Slowest relaxation of a stirred mixture of 4 species

N particles react by
2A ⇌ A + D, k = 1 forward, 3 back
2A ⇌ 2C, k = 1 forward, 1 back
A + B ⇌ A + C, k = 3 forward, 1 back
A + B ⇌ 2B, k = 1 forward, 3 back
2B ⇌ B + C, k = 6 forward, 2 back
2B ⇌ C + D, k = 3 forward, 1 back
C + D ⇌ 2D, k = 1 forward, 3 back
at rates k·nn′/N, or k·n(n − 1)/N for like reactants. Bound the master equation's least nonzero decay rate Δ, over all compositions, as N → ∞.

All bounds are rounded outwards (lower ones down, upper ones up). The percentage width comes from the printed bounds.

Write dp/dt = −Hp/N. Detailed balance holds at A:B:C:D = 3:1:3:1, so H is similar to a sum of positive terms hᵢⱼ, one for each pair of particles. Two particles: H = [[4,−3,−2], [−2,3,0], [−2,0,2]] on AA,AD,CC; H = [[4,−1,−6,0,0,0], [−3,1,0,0,0,0], [−1,0,24,−2,−1,0], [0,0,−12,2,0,0], [0,0,−6,0,2,−6], [0,0,0,0,−1,6]] on AB,AC,BB,BC,CD,DD; and H = 0 on any other pair. So a pair term has norm at most 25.557.

Upper bounds. The fractions obey a′ = −3a² − ab + 3ad + 3b² + 2c², b′ = −2ab + ac − 15b² + 2bc + 2cd, c′ = 2a² + 3ab − ac + 9b² − 2bc − 2c² − 2cd + 3d², d′ = a² − 3ad + 3b² − 3d². Near an equilibrium, linear observables are eigenfunctions up to an error of order 1/√N, so each nonzero eigenvalue x of the linearized dynamics is at least Δ. Its matrix is minus the Jacobian. For example, by composition A:B:C:D,
3:1:3:1 has [[16,−3,−12,−9], [−1,30,−7,−6], [−12,−21,19,0], [−3,−6,0,15]]/8, x(64x³ − 640x² + 1972x − 1887) = 0, so Δ ≤ 1.9532.

Lower bounds. H² sums products of pair terms that coincide (≥ 0), share one particle (T) or are disjoint (R ≥ 0). If T + tR ≥ κH for n particles and some fixed t, averaging over the n-subsets of N particles gives T + tR(n − 3)/(N − 3) ≥ κH(N − 2)/(n − 2). For large N the left side is at most H², so Δ ≥ κ/(n − 2).

Lower bounds on Δ as n grows. Knabe's version uses only the n-particle gap ε and the pair term's norm, and the other columns are κ/(n − 2):
n | largest matrix | gap ε of H ≥ | Knabe (ε − 25.557)/(n − 2) | t = 0 | t = 1 | t = 100 | seconds
3 | 20 | 0.9186 | none | fails (≈ −3.2) | fails (≈ −3.2) | fails (≈ −3.2) | 0.02
4 | 35 | 2.222 | none | fails (≈ −1.7) | fails (≈ −1.0) | 1.70 | 0.03
5 | 56 | 3.976 | none | fails (≈ −0.93) | fails (≈ −0.053) | 1.923 | 0.03
7 | 120 | 8.846 | none | fails (≈ −0.28) | 0.841 | 1.941 | 0.07
10 | 286 | 15.94 | none | 0.121 | 1.36 | 1.9467 | 0.3

So 1.9467 ≤ Δ ≤ 1.9532, a width of 0.33% of the upper bound. A worst state (uncertified) at n = 10, t = 100 has mean composition 34:11:36:19%, against 37.5:12.5:37.5:12.5% for the best equilibrium above.